Quantum Max Cut on a ring of 12

On 12 qubits, hᵢⱼ = (1 − SWAPᵢⱼ)/2 projects on a singlet. Bound the top eigenvalue λ of Σ hᵢⱼ over the 12 edges 1–2, 1–12, 2–3, 3–4, 4–5, 5–6, 6–7, 7–8, 8–9, 9–10, 10–11, 11–12.

Bounds are rounded outwards (lower ones down, upper ones up). Percentages come from the printed bounds, and the share of λ that the matching achieves is rounded down.

Any state's score bounds λ from below. A maximum cut, {1,3,5,7,9,11} | {2,4,6,8,10,12}, takes every edge, and scores 12/2 as a product state. Singlets on the matching 1–12, 2–3, 4–5, 6–7, 8–9, 10–11 leave 1/4 on the other edges, and score 6 + 6/4 = 7.5.

From above, a star of d edges has Σh ≤ (d+1)/2, so the positive parts of 2⟨h⟩ − 1 form a fractional matching. Its dual, yᵢ + yⱼ ≥ 1 with y = 1 on {1,3,5,7,9,11} (0 elsewhere), gives λ ≤ (12 + 6)/2 = 9.

Squares of Hermitian operators are nonnegative, and expand by h² = h and {hᵢⱼ, hᵢₖ} = (hᵢⱼ + hᵢₖ − hⱼₖ)/2. Images are under the 24 symmetries generated by (2 12)(3 11)(4 10)(5 9)(6 8) and (1 2 3 4 5 6 7 8 9 10 11 12).
  (3 − 2(h₁,₂ + h₁,₁₂))² = 9 − 6(h₁,₂ + h₁,₁₂) − 2h₂,₁₂, weight 1, 12 images
The weighted sum is ≥ 0, with constant 12×9 = 108. Dropping non-edges, each coefficient of −h should reach 12:
  12 edges like 1–2: 2×6 = 12
So λ ≤ 108/12 = 9.

Diagonalization certifies 8.38739 ≤ λ ≤ 8.38740. Measured from the lower end, the stars are 7.3% off and these squares 7.3%. At level k of a hierarchy, a semidefinite program finds the best sum of squares of degree-k polynomials in Paulis or swaps:
  Pauli level 1 (6 moments): λ ≤ 12.0001, 43% off
  swap level 1 (90 moments): λ ≤ 8.5266, 1.7% off
  Pauli level 2 (90 moments, 0.1 s): λ ≤ 8.3929, 0.066% off
  swap level 1 plus products of two edges (186 moments, 0.2 s): λ ≤ 8.38743, <0.001% off

Uncertified ⟨h⟩ at swap level 1 (in brackets, the top eigenstate), for one edge of each symmetry class: 0.71 (0.70) on 1–2.

Total spin 6 scores 0. For each lower total spin S, the top eigenvalue, and its bound from swap level 1 with ⟨hS²⟩ = S(S+1)⟨h⟩ imposed:
  S = 5, irrep [11,1], dimension 12 − 1 = 11: 2; bound 2.169
  S = 4, irrep [10,2], dimension 66 − 12 = 54: 3.919; bound 4.314
  S = 3, irrep [9,3], dimension 220 − 66 = 154: 5.652; bound 6.164
  S = 2, irrep [8,4], dimension 495 − 220 = 275: 7.071; bound 7.519
  S = 1, irrep [7,5], dimension 792 − 495 = 297: 8.032; bound 8.314
  S = 0, irrep [6,6], dimension 924 − 792 = 132: 8.387; bound 8.527
Only S = 0 has a bound reaching λ.

By the printed squares alone, the matching achieves 7.5/9 ≥ 83.3% of λ.